Three-index conditions on a few orbitals: HAsS with As–H at 2.6 Å, (10e, 8o)

The model geometry is Cs, with these bond lengths in Å: As–S 2.04; As–H 1.55. Angle: H–As–S 101°. From there As–H is set to 2.6 Å, the pieces moving rigidly. H is the Coulomb Hamiltonian of 10 electrons in the 8 natural orbitals of a ¹A′ CASSCF/cc-pVDZ solution, with 20 inner orbitals (15 a′, 5 a″) kept full. This finite model is defined by its integrals in double precision, and its lower bounds say nothing about the continuum.

Orbitals (Cs labels; main atomic weights):
1 (a′): on As; As 4s 79%, S 3p 10%
2 (a′): in-plane π(As–S); S 3p 77%, As 4p 20%
3 (a′): σ(As–S); S 3p 55%, As 4p 41%
4 (a″): π(As–S); S 3p 63%, As 4p 36%
5 (a′): σ(As–H); H 1s 52%, As 4p 36%
6 (a′): σ*(As–H); H 1s 46%, As 4p 43%
7 (a″): π*(As–S); As 4p 62%, S 3p 37%
8 (a′): σ*(As–S); As 4p 46%, S 3p 32%

The determinant Φ with occupations |22222000⟩ lies at −2632.1513 hartree. E is H's lowest singlet eigenvalue, in millihartree (mEh) from there, and −E will be called the correlation energy. On which orbitals must T1 and T2′ be imposed to mend the DQG lower bound?

Energy bounds are rounded outwards (lower ones down, upper ones up). The gaps and percentages that follow come from the printed numbers.

⟨H⟩ is linear in the one- and two-electron density matrices (the moments), so its minimum under conditions that every state obeys is a lower bound, here certified in interval arithmetic. The minimizing moments are called the optimum. With annihilators a, occupations n = a†a and their total N, ⟨B†B⟩ ≥ 0 for any linear combination B of monomials aa (D), a†a† (Q) or a†a (G). For aaa (T1) or a†aa (T2), the three-electron terms cancel in ⟨B†B + BB†⟩ ≥ 0. T2′ is ⟨B†B + CC†⟩ ≥ 0, where C is of type a†aa and B adds single annihilators to it. The moments are spin-invariant, and obey the sum rules ⟨X(N − 10)⟩ = ⟨XS_z⟩ = 0 for X = 1 or a†a.

Full CI (616 ¹A′ functions) gives a state Ψ with the leading weights |22222000⟩ 0.777, |22220200⟩ 0.142, |22202020⟩ 0.028, |22112011⟩ 0.011, |21212110⟩ 0.0099, |22200220⟩ 0.0047 and occupations 1.990, 1.978, 1.967, 1.900, 1.692, 0.329, 0.107, 0.037. Ψ proves E ≤ −128.966 and is numerically exact, so a lower bound's gap to that is its own slack. DQG gives E ≥ −138.82 in 0.2 s, a gap of 9.854 mEh, or 7.6% of the correlation energy.

Restricted to k orbitals, T1 and T2′ are matrices with one row for each operator, or k(2k² − k + 1) spin-adapted rows. The DQG optimum, with (uncertified) occupations 1.983, 1.968, 1.960, 1.884, 1.680, 0.329, 0.151, 0.046, violates them by over 10⁻⁵ on 5 of the 28 pairs, 35 of the 56 triples and 70 of the 70 quadruples of orbitals. An eigenvalue is the least value of a condition's mean square over B with coefficients of norm 1. Each line below adds the conditions on one of the most violated sets to DQG, or on all sets of a size at once, as separate matrices.
orbitals | rows | lowest eigenvalue | E ≥ | DQG gap closed
{5,7} | 14 | −0.0017 | −138.81 | 0.1%
{1,6} | 14 | −0.0011 | −138.80 | 0.2%
{5,6,7} | 48 | −0.0084 | −138.71 | 1.1%
{3,7,8} | 48 | −0.0046 | −138.51 | 3.1%
{2,5,6} | 48 | −0.0036 | −138.68 | 1.4%
{4,5,6,7} | 116 | −0.011 | −138.52 | 3.0%
{2,5,6,7} | 116 | −0.0092 | −138.50 | 3.2%
{3,5,6,7} | 116 | −0.0087 | −138.66 | 1.6%
{1,5,6,7} | 116 | −0.0085 | −138.52 | 3.0%
all pairs | 392 | – | −138.77 | 0.5%
all triples | 2688 | – | −137.87 | 9.6%
all quadruples | 8120 | – | −136.24 | 26%

Now grow the best of those quadruples, 2 [in-plane π(As–S)], 5 [σ(As–H)], 6 [σ*(As–H)] and 7 [π*(As–S)], by adding each time the orbital that exposes the lowest eigenvalue. The DQG optimum violates T1 on the set. Take B₁ = a₅↓a₅↑a₂↑ and B₂ = a₆↓a₆↑a₂↑ (braces are anticommutators).
rounded mean of | Ψ | DQG
{B₁†, B₁} = n₂↑n₅↑n₅↓ + (1−n₂↑)(1−n₅↑)(1−n₅↓) = 1 − n₂↑ − n₅↑ − n₅↓ + n₂↑n₅↑ + n₂↑n₅↓ + n₅↑n₅↓ | 0.8340 | 0.8275
{B₂†, B₂} = n₂↑n₆↑n₆↓ + (1−n₂↑)(1−n₆↑)(1−n₆↓) | 0.1534 | 0.1497
{B₁†, B₂} = [n₂↑ + (1−n₂↑)]a†₅↑a†₅↓a₆↓a₆↑ = a†₅↑a†₅↓a₆↓a₆↑ | −0.3524 | −0.3544
In the last column the cross term's size exceeds the Cauchy–Schwarz limit √(0.8275×0.1497) = 0.3520. For B = 2B₁ + 5B₂, ⟨B†B + BB†⟩ = 4×0.8275 + 25×0.1497 − 20×0.3544 = −0.0355, against 0.1230 in Ψ.
The DQG optimum violates T2′ on the set. Take B₁ = a†₇↓a₆↑a₅↑ and B₂ = a†₅↓a₇↑a₅↑.
rounded mean of | Ψ | DQG
{B₁†, B₁} = n₅↑n₆↑(1−n₇↓) + (1−n₅↑)(1−n₆↑)n₇↓ = n₇↓ + n₅↑n₆↑ − n₅↑n₇↓ − n₆↑n₇↓ | 0.006 | 0.000
{B₂†, B₂} = n₅↑(1−n₅↓)n₇↑ + (1−n₅↑)n₅↓(1−n₇↑) | 0.002 | −0.002
{B₁†, B₂} = [n₅↑ + (1−n₅↑)]a†₅↓a†₆↑a₇↓a₇↑ = a†₅↓a†₆↑a₇↓a₇↑ | 0.000 | −0.005
The last column's −0.002 for B₂ is already impossible, and the cross term makes it worse. For B = B₁ + B₂, ⟨B†B + BB†⟩ = 0.000 − 0.002 − 2×0.005 = −0.012, against 0.008 in Ψ. With 116 rows on {2,5,6,7} (0.4 s), E ≥ −138.50: 3.2% of the DQG gap is closed.

Adding orbital 1, 3, 4 or 8 would expose an eigenvalue of −0.0047, −0.0033, −0.014 or −0.0038, so 4 [π(As–S)] is next. The previous optimum violates T1 on the enlarged set. Take B₁ = a₅↑a₄↑a₂↑, B₂ = a₆↑a₄↑a₂↑ and B₃ = a₇↑a₆↑a₅↑.
rounded mean of | Ψ | optimum
{B₁†, B₁} = n₂↑n₄↑n₅↑ + (1−n₂↑)(1−n₄↑)(1−n₅↑) = 1 − n₂↑ − n₄↑ − n₅↑ + n₂↑n₄↑ + n₂↑n₅↑ + n₄↑n₅↑ | 0.7954 | 0.7784
{B₂†, B₂} = n₂↑n₄↑n₆↑ + (1−n₂↑)(1−n₄↑)(1−n₆↑) | 0.1463 | 0.1457
{B₃†, B₃} = n₅↑n₆↑n₇↑ + (1−n₅↑)(1−n₆↑)(1−n₇↑) | 0.0031 | 0.0013
{B₁†, B₂} = [n₂↑n₄↑ − (1−n₂↑)(1−n₄↑)]a†₅↑a₆↑ = −(1 − n₂↑ − n₄↑)a†₅↑a₆↑ | 0.0022 | 0.0048
{B₁†, B₃} = [n₅↑ + (1−n₅↑)]a†₂↑a†₄↑a₇↑a₆↑ = a†₂↑a†₄↑a₇↑a₆↑ | −0.0346 | −0.0317
{B₂†, B₃} = −[n₆↑ + (1−n₆↑)]a†₂↑a†₄↑a₇↑a₅↑ = −a†₂↑a†₄↑a₇↑a₅↑ | −0.0076 | −0.0092
For B = B₁ + B₂ + 18B₃, the last column gives ⟨B†B + BB†⟩ = 0.7784 + 0.1457 + 324×0.0013 + 2×0.0048 − 36×0.0317 − 36×0.0092 = −0.1175, against 0.4313 in Ψ.
The previous optimum violates T2′ on the enlarged set. Take B₁ = a†₄↓a₅↑a₂↑ and B₂ = a†₇↓a₆↑a₅↑.
rounded mean of | Ψ | optimum
{B₁†, B₁} = n₂↑(1−n₄↓)n₅↑ + (1−n₂↑)n₄↓(1−n₅↑) = n₄↓ − n₂↑n₄↓ + n₂↑n₅↑ − n₄↓n₅↑ | 0.0373 | 0.0417
{B₂†, B₂} = n₅↑n₆↑(1−n₇↓) + (1−n₅↑)(1−n₆↑)n₇↓ | 0.0055 | 0.0014
{B₁†, B₂} = −[n₅↑ + (1−n₅↑)]a†₂↑a†₇↓a₆↑a₄↓ = −a†₂↑a†₇↓a₆↑a₄↓ | 0.0106 | 0.0107
In the last column the cross term's size exceeds the Cauchy–Schwarz limit √(0.0417×0.0014) = 0.0076. For B = B₁ − 3B₂, ⟨B†B + BB†⟩ = 0.0417 + 9×0.0014 − 6×0.0107 = −0.0099, against 0.0232 in Ψ. With 230 rows on {2,4,5,6,7} (0.4 s), E ≥ −137.63: 12% of the DQG gap is closed.

Adding orbital 1, 3 or 8 would expose an eigenvalue of −0.0062, −0.0037 or −0.0048, so 1 [on As] is next. The previous optimum violates T1 on the enlarged set. Take B₁ = a₅↓a₅↑a₁↑, B₂ = a₆↓a₆↑a₁↑, B₃ = a₆↑a₅↓a₁↑ and B₄ = a₆↓a₅↑a₁↑.
rounded mean of | Ψ | optimum
{B₁†, B₁} = n₁↑n₅↑n₅↓ + (1−n₁↑)(1−n₅↑)(1−n₅↓) = 1 − n₁↑ − n₅↑ − n₅↓ + n₁↑n₅↑ + n₁↑n₅↓ + n₅↑n₅↓ | 0.8397 | 0.8325
{B₂†, B₂} = n₁↑n₆↑n₆↓ + (1−n₁↑)(1−n₆↑)(1−n₆↓) | 0.1575 | 0.1500
{B₃†, B₃} = n₁↑n₅↓n₆↑ + (1−n₁↑)(1−n₅↓)(1−n₆↑) | 0.0109 | 0.0088
{B₄†, B₄} = n₁↑n₅↑n₆↓ + (1−n₁↑)(1−n₅↑)(1−n₆↓) | 0.0107 | 0.0086
{B₁†, B₂} = [n₁↑ + (1−n₁↑)]a†₅↑a†₅↓a₆↓a₆↑ = a†₅↑a†₅↓a₆↓a₆↑ | −0.3524 | −0.3509
{B₁†, B₃} = −[n₁↑n₅↓ − (1−n₁↑)(1−n₅↓)]a†₅↑a₆↑ = (1 − n₁↑ − n₅↓)a†₅↑a₆↑ | −0.0029 | −0.0052
{B₁†, B₄} = [n₁↑n₅↑ − (1−n₁↑)(1−n₅↑)]a†₅↓a₆↓ = −(1 − n₁↑ − n₅↑)a†₅↓a₆↓ | 0.0030 | 0.0055
{B₂†, B₃} = −[n₁↑n₆↑ − (1−n₁↑)(1−n₆↑)]a†₆↓a₅↓ = (1 − n₁↑ − n₆↑)a†₆↓a₅↓ | 0.0068 | 0.0066
{B₂†, B₄} = [n₁↑n₆↓ − (1−n₁↑)(1−n₆↓)]a†₆↑a₅↑ = −(1 − n₁↑ − n₆↓)a†₆↑a₅↑ | −0.0069 | −0.0069
{B₃†, B₄} = [n₁↑ + (1−n₁↑)]a†₅↓a†₆↑a₆↓a₅↑ = a†₅↓a†₆↑a₆↓a₅↑ | 0.0003 | 0.0006
For B = 2B₁ + 5B₂ − 2B₃ + 2B₄, the last column gives ⟨B†B + BB†⟩ = 4×0.8325 + 25×0.1500 + 4×0.0088 + 4×0.0086 − 20×0.3509 + 8×0.0052 + 8×0.0055 − 20×0.0066 − 20×0.0069 − 8×0.0006 = −0.0576, against 0.1055 in Ψ.
The previous optimum violates T2′ on the enlarged set. Take B₁ = a†₆↓a₆↑a₁↑ and B₂ = a†₁↓a₆↑a₁↑.
rounded mean of | Ψ | optimum
{B₁†, B₁} = n₁↑n₆↑(1−n₆↓) + (1−n₁↑)(1−n₆↑)n₆↓ = n₆↓ + n₁↑n₆↑ − n₁↑n₆↓ − n₆↑n₆↓ | 0.0092 | 0.0124
{B₂†, B₂} = n₁↑(1−n₁↓)n₆↑ + (1−n₁↑)n₁↓(1−n₆↑) | 0.0007 | 0.0004
{B₁†, B₂} = −[n₁↑n₆↑ − (1−n₁↑)(1−n₆↑)]a†₁↓a₆↓ = (1 − n₁↑ − n₆↑)a†₁↓a₆↓ | −0.0003 | −0.0048
In the last column the cross term's size exceeds the Cauchy–Schwarz limit √(0.0124×0.0004) = 0.0022. For B = B₁ + 2B₂, ⟨B†B + BB†⟩ = 0.0124 + 4×0.0004 − 4×0.0048 = −0.0052, against 0.0108 in Ψ. With 402 rows on {1,2,4,5,6,7} (0.9 s), E ≥ −136.46: 24% of the DQG gap is closed.

Adding orbital 3 or 8 would expose an eigenvalue of −0.0063 or −0.0057, so 3 [σ(As–S)] is next. With 644 rows on {1,2,3,4,5,6,7} (1.8 s), E ≥ −135.10: 38% of the DQG gap is closed.

Orbital 8 [σ*(As–S)] comes last. With 968 rows on {1,2,3,4,5,6,7,8} (5.3 s), E ≥ −129.615: 93% of the DQG gap is closed, and 0.649 mEh (0.50% of the correlation energy) is left.